A moment bootstrap for the Kondo lattice model on the chain at n = 1/4

Spin-½ electrons move on an infinite one-dimensional lattice. Each site i also has a localized spin ½, labelled i′. The bonds are j–(j+1). Each site has two bonds.

  H = −Σ_bonds t T_ij + Σ_sites J_K S_i·S_i′,

with T_ij = Σ_σ (c†_iσ c_jσ + h.c.), n_i = n_i↑ + n_i↓ and S_i the spin at i. Here t = 1 and J_K = 1.5. There are n = 1/4 electrons per site, and e is the ground-state energy per site. Which families of operators raise the lower bound on e most?

Bounds on e are rounded outwards (lower ones down, upper ones up). Gaps and percentages come from the rounded bounds.

For any operators O_a, the matrix ⟨O_a† O_b⟩ is positive semidefinite. The expectation values (moments) of a ground state averaged over the symmetries of H obey this. So the least energy of all symmetric moments that do, and that have the given density, is a lower bound, which a sum of squares certifies. The equation of motion
  [c_1↑, H] = −[c_0↑ + c_2↑] + 0.75(S_1′·σ c_1)↑
suggests which O to try, with σ the Pauli matrices.

Positive density matrices on single bonds, kept throughout, give e ≥ −0.70931. At that optimum the amplitudes g = ⟨c†_i↑ c_j↑⟩ around the unprimed orbital of a site have Σg² = 2 × 0.121² ≈ 0.029, within Pauli's limit ⟨n↑⟩(1 − ⟨n↑⟩) = 0.125 × 0.875 ≈ 0.109. Operators are taken from windows: those of radius 0 to 4, counted in bonds, around the site 0 hold 1, 3, 5, 7 and 9 sites. Taking as O every c_i and c†_i in the largest window gains nothing at this precision. That optimum has Σg² = 2 × 0.121² ≈ 0.029. The orbital is empty, spin up, spin down or doubly occupied with probabilities 0.750, 0.125, 0.125 and 0, for which Cauchy–Schwarz allows 0.125(√0.750 + √0)² ≈ 0.094. Adding b_iσ = (2n_i,−σ − 1)c_iσ and S_i′ c_i gives −0.66944. With windows of radius 0, 1, 2, 3 and 4 this bound is −0.70931, −0.70931, −0.67657, −0.67204 and −0.66944.

Upper bounds come from trial states. Uncorrelated sites, filled at random so as to minimize just the on-site terms, have energy −0.28125. A Fermi sea among frozen local spins (a net spin of 0.38 per site) gives e ≤ −0.54390. Matrix-product states of bond dimension 16, 40 and 100 give e ≤ −0.64252, −0.64298 and −0.64302, the last with Sᶻ = 3/8 per cell. A gap is the distance from a lower bound to −0.64302, relative to the energy −0.28125 + 0.64302 = 0.36177 gained over the uncorrelated sites.

Each round now tries every remaining family and keeps the best. One-site operators fill the window of radius 3, and the others that of radius 2, which has 4 bonds. Here a pair i, j is a bond; a triple i, j, k is any three connected sites; l is two bonds from i; ñ_i = n_i − 1. Adjoints and all spin components are included, and an index may be primed. A ground state also has ⟨[H, O]⟩ = 0, which is tried for number-conserving O of low degree whose equation needs no new moments. Each entry is the rise of the rounded lower bound, in percent of the distance 0.02642 from −0.66944 to the upper bound, and 0 stands for anything under 0.05.
family | new moments at first | round 1 | round 2 | round 3 | round 4 | round 5 | round 6
{n_i, n_i², S_i S_i′, S_i, c†_i c_j} | 90 | 0 | 0 | 0 | 0 | 0.3 | 0.1
{c_i c_i, c_i c_j} | 15 | 0 | 0 | 0 | 0 | 0.2 | 0
ñ_i c_j | 40 | 1.7 | 0.3 | 1.0 | 1.0 | 2.0 | kept
S_i c_j | 134 | 37.9 | kept | kept | kept | kept | kept
c†_i c_j c_j | 40 | 1.9 | 2.5 | 2.4 | 0.7 | 0.7 | 0.2
S_i b_j | 134 | 23.3 | 2.9 | 2.4 | kept | kept | kept
c†_i c_j c_k | 140 | 0 | 0.6 | 1.3 | 1.3 | kept | kept
ñ_i ñ_j c_k | 93 | 0 | 0 | 0 | 0 | 0.5 | 0
c_i c_l | 6 | 0 | 0 | 0 | 0 | 0.1 | 0
ñ_i c_l | 38 | 0.3 | 0 | 0.4 | 0.3 | 0.9 | 0.6
S_i c_l | 114 | 15.0 | 3.0 | kept | kept | kept | kept
⟨[H, O]⟩ = 0 | 0 | no equations | 0 | 0.1 | 0.1 | 0.3 | 0.3
Once S_i c_l is in, the gain from ñ_i c_j grows from 0.3% to 1.0%. Most of what S_i b_j offered in round 1 is also supplied by S_i c_j. Most of what S_i c_l offered in round 1 is also supplied by S_i c_j.

In the ladder each row adds to those above it. The last columns are some uncertified means at one optimum. Sums and limits use their unrounded values.
added | moments | largest matrix | seconds for this solve alone | lower bound | gap | S_i·S_i′ | T_ij | Σg² | its Cauchy–Schwarz limit
bonds only | 36 | 10 | <0.1 | −0.70931 | 18% | −0.151 | 0.482 | 0.029 | 0.094
c_i | 43 | 10 | <0.1 | −0.70931 | 18% | −0.151 | 0.482 | 0.029 | 0.094
{b_i, S_i′ c_i} | 85 | 27 | <0.1 | −0.66944 | 7.3% | −0.154 | 0.439 | 0.024 | 0.096
S_i c_j | 219 | 43 | 0.2 | −0.65942 | 4.5% | −0.153 | 0.430 | 0.023 | 0.094
S_i c_l | 369 | 55 | 0.3 | −0.65864 | 4.3% | −0.153 | 0.430 | 0.023 | 0.094
S_i b_j | 625 | 71 | 0.7 | −0.65800 | 4.1% | −0.152 | 0.430 | 0.023 | 0.096
c†_i c_j c_k | 901 | 89 | 2 | −0.65766 | 4.0% | −0.152 | 0.430 | 0.023 | 0.097
ñ_i c_j | 990 | 97 | 2 | −0.65713 | 3.9% | −0.151 | 0.430 | 0.023 | 0.097
ñ_i c_l | 1056 | 103 | 2 | −0.65697 | 3.9% | −0.151 | 0.430 | 0.023 | 0.097
all the others at once | 1382 | 120 | 3 | −0.65672 | 3.8% | −0.152 | 0.429 | 0.023 | 0.097

From the bound −0.65697 after round 6, leaving out {b_i, S_i′ c_i} costs 0.03033; S_i c_j costs 0.00418; c_i costs 0.00217; S_i c_l costs 0.00091; S_i b_j costs 0.00064; c†_i c_j c_k costs 0.00059; ñ_i c_j costs 0.00046; ñ_i c_l costs 0.00016.

The gap 0.01370 of the best bound splits among the terms of H by the difference of their uncertified means:
term | coefficient per site | mean in the bound | in the best trial state | part of the gap
S_i·S_i′ | 1.5 | −0.1519 | −0.1487 | 0.0048
T_ij | −1 | 0.4288 | 0.4199 | 0.0089

Result: −0.65672 ≤ e ≤ −0.64302, a gap of 3.8%. The best mean-field energy found, −0.54390, is too high by 0.09912 to 0.11282.